Two bosons and an impurity in a one-dimensional trap

Two identical bosons A of mass 2 and an atom B of mass 1 move on a continuous line, each in a harmonic trap with ħ = ω = 1. Pairs repel by gδ(x − x′), with g(AA) = 10 and g(AB) = 5. E is the second level of even parity of the internal motion, without the centre of mass's ½.

Bounds are rounded outwards (lower ones down, upper ones up). Gaps come from the printed numbers.

In mass-scaled coordinates this is a plane oscillator, where a pair of reduced mass μ makes a δ line of strength γ = g√μ: 10√1 = 10.000 for AA and 5√(2/3) = 4.0825 for AB. Each ordering fills a wedge of angle φ, with cos²φ = 1 × (2/3)/2² = 1/6 (65.91°) for AAB and cos²φ = (2/3) × (2/3)/1² = 4/9 (48.19°) for ABA. Free levels are 1, 3, 3, 5, 5, 5, 7, 7, …, and hard cores on all three pairs give 1 + 180°/48.19° in ABA, so 3 ≤ E ≤ 4.736.

In the free states with (2, 0) and (0, 2) quanta along and across AA, √π V = 10.000 × [[1, 0], [0, 1/2]] + 2 × 4.0825 × [[3/8, 5/24], [5/24, 17/24]] ≈ [[13.062, 1.701], [1.701, 10.784]], with eigenvalues 9.876 and 13.970, so first order estimates 3 + 9.876/√π = 8.572, beyond even the hard-core value.

Weinstein weakens each line by letting it act on only n Hermite modes. With G their free resolvent, each negative eigenvalue of 1/γ + G(ε) is a level lifted above ε. Take ε = 3.48 and the mode exp(−x²/2), which leaves 2.98 for the motion across. On one line G = Γ(−1.24)/2Γ(−0.74) = −0.4333. Between lines √π G = Σⱼ C(2j, j) 4⁻ʲ cos²ʲφ/(2j + 1 − ε):
AA and AB: −1/2.48 − (1/12)/0.48 + (1/96)/1.52 + (5/3456)/3.52 + 0.000211/5.52 + …, so the whole series gives G = −0.3213
AB and the other AB: −1/2.48 − (2/9)/0.48 + (2/27)/1.52 + (20/729)/3.52 + (70/6561)/5.52 + …, so G = −0.4552.
On AA and the normalized sum of the AB modes (whose coupling to AA gains √2), 1/γ + G = [[0.1000 − 0.4333, −0.4544], [−0.4544, 0.2449 − 0.4333 − 0.4552]], with eigenvalues −0.969 and −0.0083. Of three free levels under 3.48, one can stay, so E ≥ 3.48. At 3.53, [[−0.267, −0.435], [−0.435, −0.547]] lifts one of three, too few.

Rayleigh–Ritz with polynomials in each wedge's polar coordinates gives upper bounds. Gaps are relative to the shift from 3, about 1.26.
n | trial functions | lower | upper | gap | time
1 | hard cores | 3.48 | 4.74 | 100% | 80 ms
2 | 15 | 4.24 | 4.41 | 13% | 90 ms
4 | 45 | 4.25937 | 4.25960 | 0.018% | 0.11 s
8 | 91 | 4.259522 | 4.259563 | 0.0033% | 0.14 s
16 | 191 | 4.259550 | 4.259563 | 0.0010% | 0.27 s
32 | 305 | 4.2595585 | 4.2595622 | 0.00029% | 0.61 s
So 4.2595585 ≤ E ≤ 4.2595622. Eight modes give 4.028 without AA (whose trial ⟨V⟩ is 0.027) and 3.838 without AB (whose trial ⟨V⟩ is 0.296).

The same methods enclose the other low levels of this symmetry.
level | free | bounds (lower at n = 8) | all cores hard
lowest | 1 | [3.29647, 3.29721] | 1 + 180°/65.91° ≈ 3.731 in AAB
third | 3 | [5.2040, 5.2071] | 3 + 180°/65.91° ≈ 5.731 in AAB
fourth | 5 | [6.062857, 6.062867] | 1 + 360°/65.91° ≈ 6.462 in AAB
fifth | 5 | [6.22869, 6.22883] | 3 + 180°/48.19° ≈ 6.735 in ABA
sixth | 5 | [7.1224, 7.1309] | 5 + 180°/65.91° ≈ 7.731 in AAB

Scaling all couplings:
g(AA), g(AB) | lower at n = 16 | upper
1, 0.5 | 3.4371014 | 3.4371030
5, 2.5 | 4.023084 | 4.023097
20, 10 | 4.4566691 | 4.4566725
100, 50 | 4.6735373 | 4.6735378